A two-dimensional exciton moving across a magnetic field

An electron and a hole with mass ratio m_h/m_e = 1 have pseudomomentum K = 1.5 across a field B = 0.5, which puts their guiding centres K/B = 3 apart. In units with reduced mass and Coulomb coupling 1, their relative motion has H = ½p² + 0.03125(x − 3)² + 0.03125y² − 1/r. Enclose E, the lowest level with odd parity under y → −y, in the 2D continuum.

Bounds, including intermediate ones, are rounded outwards (lower ones down, upper ones up). Gaps and percentages come from the printed numbers.

Expanded, H = H₀ − 1/r with H₀ = ½p² + 0.03125r² − 0.1875x + 9/32. Its normal modes have Ω = 0.25 along x; Ω = 0.25 along y, with one quantum of 0.25 for the odd parity. So its spectrum in the sector starts at E₀ = 0.5.

Dropping the harmonic terms leaves the Coulomb level n = 3/2, so E ≥ −2/9. Giving 0.345p² to the attraction puts its level n = 3/2 at −(2/9)/0.69. Then H₀ − 0.345p² starts at 0.5·√0.31 ≥ 0.2783. Together, E ≥ −0.0438. From above, the trial function r e^(−λr) with n, abs(m) = 3/2, 1 has ⟨H⟩ = 0.5λ² − (2/3)λ + 9/32 + (5/32)/λ², and λ = 0.99 gives E ≤ 0.2708.

To prove E ≥ ε, show that H − ε has no negative eigenvalue. For a share t of the kinetic energy, write H − ε = [t(p² + λ²)/2 − 1/r] + W. The bracket is diagonal in the Sturmians, which are Coulomb functions with the common exponent λ and ⟨1/r⟩ = 1. Its entries are tλn − 1, with n = radial nodes + |m| + ½, so only the first few are negative. If W ≥ 0, then W ≥ WP(PWP)⁻¹PW for any projector P (Aronszajn), and with P on a few Sturmians that leaves a finite matrix. For one function φ, with w = ⟨s, Wφ⟩ on each Sturmian s, the determinant changes sign, so that one negative eigenvalue is lifted, if ⟨φ, Wφ⟩ + Σw²/(tλn − 1) < 0. Sturmians left out of a table have w = 0.

Take t = 0.41, λ = 1.2 and ε = 0.088. Then H₀ − 0.205p² starts at 0.5·√0.59 ≥ 0.38405. That is at least ε + tλ²/2 = 0.3832, so W ≥ 0. For the single Sturmian φ with n, abs(m) = 3/2, 1,
  Wφ = [1.062/r − 0.52675 + 0.03125r² − 0.1875x]φ.
The table has each operator's element between s and φ at λ = 1. By scaling, w is their sum with the weights −0.52675/1.2 ≈ −0.43896, 0.03125/1.2³ ≈ 0.018084 and −0.1875/1.2² ≈ −0.13021, plus 1.062 for s = φ.
s (n, abs(m)) | overlap | r² | x | w | tλn − 1 | w²/(tλn − 1)
3/2, 1 | 3/2 | 15/2 | 0 | 0.5392 | −0.262 | −1.110
5/2, 1 | −√3/2 | −15√3/2 | 0 | 0.1452 | 0.23 | 0.09167
5/2, 2 | 0 | 0 | 5√3/4 | −0.2819 | 0.23 | 0.3455
7/2, 1 | 0 | 15√6/4 | 0 | 0.1661 | 0.722 | 0.03821
7/2, 2 | 0 | 0 | −√15/4 | 0.1261 | 0.722 | 0.02202
9/2, 1 | 0 | −3√10/4 | 0 | −0.04289 | 1.214 | 0.0015
The last column and ⟨φ, Wφ⟩ = 0.5392 add up to −0.072 < 0. That lifts the bracket's only negative entry, so E ≥ 0.088.

A mixture φ = Σ c·s does better, at t = 0.41, λ = 1.1 and ε = 0.131. Then H₀ − 0.205p² starts at 0.5·√0.59 ≥ 0.38405. That covers ε + tλ²/2 = 0.37905. With ⟨X⟩ for ⟨s, Xφ⟩ at λ = 1.1,
  w = ⟨s, Wφ⟩ = 0.649·n·c − 0.45475⟨1⟩ + 0.03125⟨r²⟩ − 0.1875⟨x⟩.
s (n, abs(m)) | c | ⟨1⟩ | ⟨r²⟩ | ⟨x⟩ | w | tλn − 1 | w²/(tλn − 1)
3/2, 1 | 20 | 29.635 | 135.08 | 10.736 | 8.202 | −0.3235 | −208.0
5/2, 1 | −3 | −21.2784 | −243.860 | −18.5950 | 0.6748 | 0.1275 | 3.571
5/2, 2 | 6 | 13.636 | 118.33 | 46.853 | −1.553 | 0.1275 | 18.92
7/2, 1 | −1 | 0.67513 | 166.72 | 13.149 | 0.1660 | 0.5785 | 0.048
7/2, 2 | 0 | −6.0984 | −158.76 | −26.932 | 2.862 | 0.5785 | 14.16
7/2, 3 | 1 | 3.1818 | 47.333 | 23.765 | −2.152 | 0.5785 | 8.005
9/2, 1 | 0 | 1.7604 | −13.156 | −3.3950 | −0.5751 | 1.0295 | 0.32
9/2, 2 | 0 | 0 | 91.66 | 0.5135 | 2.768 | 1.0295 | 7.442
9/2, 3 | 0 | −1.2026 | −53.670 | −8.9823 | 0.5539 | 1.0295 | 0.30
9/2, 4 | 0 | 0 | 0 | 6.958 | −1.305 | 1.0295 | 1.654
11/2, 1 | 0 | 0 | −32.99 | 0 | −1.031 | 1.4805 | 0.72
11/2, 2 | 0 | 0 | −20.002 | 1.9235 | −0.9857 | 1.4805 | 0.66
11/2, 3 | 0 | 0 | 26.835 | 0 | 0.8386 | 1.4805 | 0.48
11/2, 4 | 0 | 0 | 0 | −2.319 | 0.4348 | 1.4805 | 0.13
13/2, 1 | 0 | 0 | 10.54 | 0 | 0.3294 | 1.9315 | 0.056
13/2, 3 | 0 | 0 | −5.164 | 0 | −0.1614 | 1.9315 | 0.013
Here Σ cw = 150.4 and the last column sums to −151.5. Their total is negative, so E ≥ 0.131.

Now P takes all Sturmians with n ≤ N. The upper bound is Rayleigh–Ritz's in the same shells, with its own λ, and both are checked in interval arithmetic.
N | functions | λ | t | lower | upper | gap/binding | seconds, given λ
3/2 | 1 | 1.2 | 0.41 | 0.088 | 0.28 | 0.53 | 0.01
5/2 | 3 | 1 | 0.476 | 0.122 | 0.177 | 0.15 | 0.02
7/2 | 6 | 1.4 | 0.292 | 0.1340 | 0.150 | 0.044 | 0.02
11/2 | 15 | 1.4 | 0.289 | 0.13827 | 0.13946 | 0.0033 | 0.02
15/2 | 28 | 1.4 | 0.2888 | 0.138570 | 0.138657 | 2.4e-4 | 0.04
21/2 | 55 | 1.4 | 0.2888 | 0.1385936 | 0.1385963 | 7.5e-6 | 0.04
29/2 | 105 | 2.5 | 0.1068 | 0.138595213 | 0.138595246 | 9.1e-8 | 0.1
The binding energy obeys 0.361404754 ≤ E₀ − E ≤ 0.361404787, and relative gaps use its lower end. The earlier lower bounds fall short of the best upper one by 99.8% (free atom), 50% (shared kinetic energy), 14% (one-function projection) and 2.1% (mixture).

Perturbation theory from −2/9 adds 81/128 at first order, and −0.8829 (|m| = 1) and −0.6118 (|m| = 2) at second order. Its total, −1.08, is below the best lower bound by 337% of the binding energy.

Keeping only the lowest angular momenta, at N = 15/2 and the same λ, with t searched afresh:
max abs(m) | its weight in ψ at N = 29/2 (uncertified) | lower | upper
1 | 0.7054 | 0.085 | 0.26
2 | 0.2411 | 0.1330 | 0.165
3 | 0.0463 | 0.13806 | 0.1437
4 | 0.0064 | 0.138535 | 0.13940
5 | 7.0e-4 | 0.138567 | 0.13874

The best Ritz function's moments (uncertified), with the first trial's in brackets, are ⟨1/r⟩ ≈ 0.482 (0.660), ⟨x²⟩ ≈ 4.11 (1.28), ⟨y²⟩ ≈ 4.19 (3.83) and ⟨x⟩ ≈ 1.49 (0).

Other levels, bounded the same way:
sector | level | lower | upper | level − E ≥ | ≤
even in y | 1 | −1.70992 | −1.70991 | −1.84852 | −1.84850

Varying K/B, which leaves E₀ the same:
K/B | binding at least | at most
0.3 | 0.52539 | 0.52540
1.8 | 0.46262 | 0.46265
3 | 0.36140 | 0.36141
3.9 | 0.27926 | 0.27927